Local energies for the quantum dimer model on a graph of twelve sites and 21 bonds

The bonds ⟨ij⟩ are 1–2, 1–3, 2–3, 2–4, 3–4, 3–5, 4–5, 4–6, 5–6, 5–7, 5–8, 6–8, 7–8, 7–9, 7–10, 8–10, 8–11, 9–10, 10–11, 10–12, 11–12. The states are the coverings of all sites by disjoint bonds. Each way of re-pairing two dimers has amplitude −t, and adds v to the energy of the covering that allows it. Enclose the lowest eigenvalue E₀ for
  (a) t = 1; v = 2
  (b) t = 1; v = 0
  (c) t = 2; v = 5

Bounds are rounded outwards (lower ones down, upper ones up). Percentages come from the rounded numbers as printed.

(a) No off-diagonal element is positive, so by Perron–Frobenius some ground state is nonnegative and has every symmetry. The amplitudes are ψ₁ on [1–2 3–4 5–6 7–8 9–10 11–12], ψ₂ on [1–2 3–4 5–6 7–9 8–10 11–12], ψ₃ on [1–2 3–4 5–6 7–9 8–11 10–12], ψ₄ on [1–2 3–4 5–7 6–8 9–10 11–12], ψ₅ on [1–2 3–5 4–6 7–8 9–10 11–12], ψ₆ on [1–2 3–5 4–6 7–9 8–10 11–12], ψ₇ on [1–2 3–5 4–6 7–9 8–11 10–12], ψ₈ on [1–3 2–4 5–6 7–8 9–10 11–12], ψ₉ on [1–3 2–4 5–6 7–9 8–10 11–12], ψ₁₀ on [1–3 2–4 5–6 7–9 8–11 10–12], ψ₁₁ on [1–3 2–4 5–7 6–8 9–10 11–12]. On the amplitudes, H acts as
  (Hψ)₁ = 8ψ₁ − ψ₂ − ψ₄ − ψ₅ − ψ₈
  (Hψ)₂ = −ψ₁ + 8ψ₂ − ψ₃ − ψ₆ − ψ₉
  (Hψ)₃ = −ψ₂ + 6ψ₃ − ψ₇ − ψ₁₀
  (Hψ)₄ = −ψ₁ + 4ψ₄ − ψ₁₁
  (Hψ)₅ = −ψ₁ + 4ψ₅ − ψ₆
  (Hψ)₆ = −ψ₂ − ψ₅ + 6ψ₆ − ψ₇
  (Hψ)₇ = −ψ₃ − ψ₆ + 4ψ₇
  (Hψ)₈ = −ψ₁ + 6ψ₈ − ψ₉ − ψ₁₁
  (Hψ)₉ = −ψ₂ − ψ₈ + 6ψ₉ − ψ₁₀
  (Hψ)₁₀ = −ψ₃ − ψ₉ + 4ψ₁₀
  (Hψ)₁₁ = −ψ₄ − ψ₈ + 4ψ₁₁
The row sums are 4, 4, 3, 2, 2, 3, 2, 3, 3, 2, 2, so E₀ ≥ 2 (Gershgorin).

For any positive ψ, the lowest level is a weighted average of the entry-by-entry ratios Hψ/ψ, as the overlap of ψ with that nonnegative ground state shows. So the least ratio is a lower bound (Barta), while ⟨H⟩ is an upper bound. ψ = (2, 2, 3, 3, 3, 3, 4, 2, 2, 3, 3) gives Hψ = (6, 6, 9, 7, 7, 9, 10, 5, 5, 7, 7), with ratios of about 3, 3, 3, 2.33, 2.33, 3, 2.5, 2.5, 2.5, 2.33, 2.33. The least gives E₀ ≥ 7/3 ≥ 2.3333, and ⟨H⟩ = (12 + 12 + 27 + 21 + 21 + 27 + 40 + 10 + 10 + 21 + 21)/(4 + 4 + 9 + 9 + 9 + 9 + 16 + 4 + 4 + 9 + 9) = 111/43 ≤ 2.5814.

ψ = (9, 7, 9, 19, 12, 9, 12, 11, 9, 12, 20) gives Hψ = (23, 20, 23, 47, 30, 23, 30, 28, 24, 30, 50), with ratios of about 2.56, 2.86, 2.56, 2.47, 2.5, 2.56, 2.5, 2.55, 2.67, 2.5, 2.5. The least gives E₀ ≥ 47/19 ≥ 2.4736, and ⟨H⟩ = (207 + 140 + 207 + 893 + 360 + 207 + 360 + 308 + 216 + 360 + 1000)/(81 + 49 + 81 + 361 + 144 + 81 + 144 + 121 + 81 + 144 + 400) = 4258/1687 ≤ 2.5241.

Hence 2.4736 ≤ E₀ ≤ 2.5241, a gap of 3.4% of the trial energy's depth below the best unsymmetrized configuration (at 4). Numerically (uncertified) E₀ ≈ 2.5209, so the lower bound has 94% of the slack.

(b) Now
  (Hψ)₁ = −ψ₂ − ψ₄ − ψ₅ − ψ₈
  (Hψ)₂ = −ψ₁ − ψ₃ − ψ₆ − ψ₉
  (Hψ)₃ = −ψ₂ − ψ₇ − ψ₁₀
  (Hψ)₄ = −ψ₁ − ψ₁₁
  (Hψ)₅ = −ψ₁ − ψ₆
  (Hψ)₆ = −ψ₂ − ψ₅ − ψ₇
  (Hψ)₇ = −ψ₃ − ψ₆
  (Hψ)₈ = −ψ₁ − ψ₉ − ψ₁₁
  (Hψ)₉ = −ψ₂ − ψ₈ − ψ₁₀
  (Hψ)₁₀ = −ψ₃ − ψ₉
  (Hψ)₁₁ = −ψ₄ − ψ₈
The row sums are −4, −4, −3, −2, −2, −3, −2, −3, −3, −2, −2, so E₀ ≥ −4.

ψ = (4, 4, 3, 2, 3, 3, 2, 3, 3, 2, 2) gives Hψ = (−12, −13, −8, −6, −7, −9, −6, −9, −9, −6, −5), with ratios of about −3, −3.25, −2.67, −3, −2.33, −3, −3, −3, −3, −3, −2.5. The least gives E₀ ≥ −13/4 = −3.25, and ⟨H⟩ = (−48 − 52 − 24 − 12 − 21 − 27 − 12 − 27 − 27 − 12 − 10)/(16 + 16 + 9 + 4 + 9 + 9 + 4 + 9 + 9 + 4 + 4) = −272/93 ≤ −2.9247.

ψ = (10, 11, 7, 5, 6, 8, 5, 8, 8, 5, 5) gives Hψ = (−30, −33, −21, −15, −18, −22, −15, −23, −24, −15, −13), with ratios −3, −3, −3, −3, −3, −2.75, −3, −2.875, −3, −3, −2.6. The least gives E₀ ≥ −3, and ⟨H⟩ = (−300 − 363 − 147 − 75 − 108 − 176 − 75 − 184 − 192 − 75 − 65)/(100 + 121 + 49 + 25 + 36 + 64 + 25 + 64 + 64 + 25 + 25) = −880/299 ≤ −2.9431.

Hence −3 ≤ E₀ ≤ −2.9431, a gap of 1.9% of the trial energy's depth below the best unsymmetrized configuration (at 0). Numerically E₀ ≈ −2.9476, so the lower bound has 92% of the slack.

(c) Now
  (Hψ)₁ = 20ψ₁ − 2ψ₂ − 2ψ₄ − 2ψ₅ − 2ψ₈
  (Hψ)₂ = −2ψ₁ + 20ψ₂ − 2ψ₃ − 2ψ₆ − 2ψ₉
  (Hψ)₃ = −2ψ₂ + 15ψ₃ − 2ψ₇ − 2ψ₁₀
  (Hψ)₄ = −2ψ₁ + 10ψ₄ − 2ψ₁₁
  (Hψ)₅ = −2ψ₁ + 10ψ₅ − 2ψ₆
  (Hψ)₆ = −2ψ₂ − 2ψ₅ + 15ψ₆ − 2ψ₇
  (Hψ)₇ = −2ψ₃ − 2ψ₆ + 10ψ₇
  (Hψ)₈ = −2ψ₁ + 15ψ₈ − 2ψ₉ − 2ψ₁₁
  (Hψ)₉ = −2ψ₂ − 2ψ₈ + 15ψ₉ − 2ψ₁₀
  (Hψ)₁₀ = −2ψ₃ − 2ψ₉ + 10ψ₁₀
  (Hψ)₁₁ = −2ψ₄ − 2ψ₈ + 10ψ₁₁
The row sums are 12, 12, 9, 6, 6, 9, 6, 9, 9, 6, 6, so E₀ ≥ 6.

ψ = (1, 1, 2, 2, 2, 2, 3, 1, 1, 2, 2) gives Hψ = (8, 8, 18, 14, 14, 18, 22, 7, 7, 14, 14), with ratios of about 8, 8, 9, 7, 7, 9, 7.33, 7, 7, 7, 7. The least gives E₀ ≥ 7, and ⟨H⟩ = (8 + 8 + 36 + 28 + 28 + 36 + 66 + 7 + 7 + 28 + 28)/(1 + 1 + 4 + 4 + 4 + 4 + 9 + 1 + 1 + 4 + 4) = 280/37 ≤ 7.5676.

ψ = (6, 4, 6, 17, 9, 6, 9, 8, 6, 9, 18) gives Hψ = (44, 32, 46, 122, 66, 46, 66, 60, 48, 66, 130), with ratios of about 7.33, 8, 7.67, 7.18, 7.33, 7.67, 7.33, 7.5, 8, 7.33, 7.22. The least gives E₀ ≥ 122/17 ≥ 7.1764, and ⟨H⟩ = (264 + 128 + 276 + 2074 + 594 + 276 + 594 + 480 + 288 + 594 + 2340)/(36 + 16 + 36 + 289 + 81 + 36 + 81 + 64 + 36 + 81 + 324) = 659/90 ≤ 7.3223.

Hence 7.1764 ≤ E₀ ≤ 7.3223, a gap of 5.4% of the trial energy's depth below the best unsymmetrized configuration (at 10). Numerically E₀ ≈ 7.2965, so the lower bound has 82% of the slack.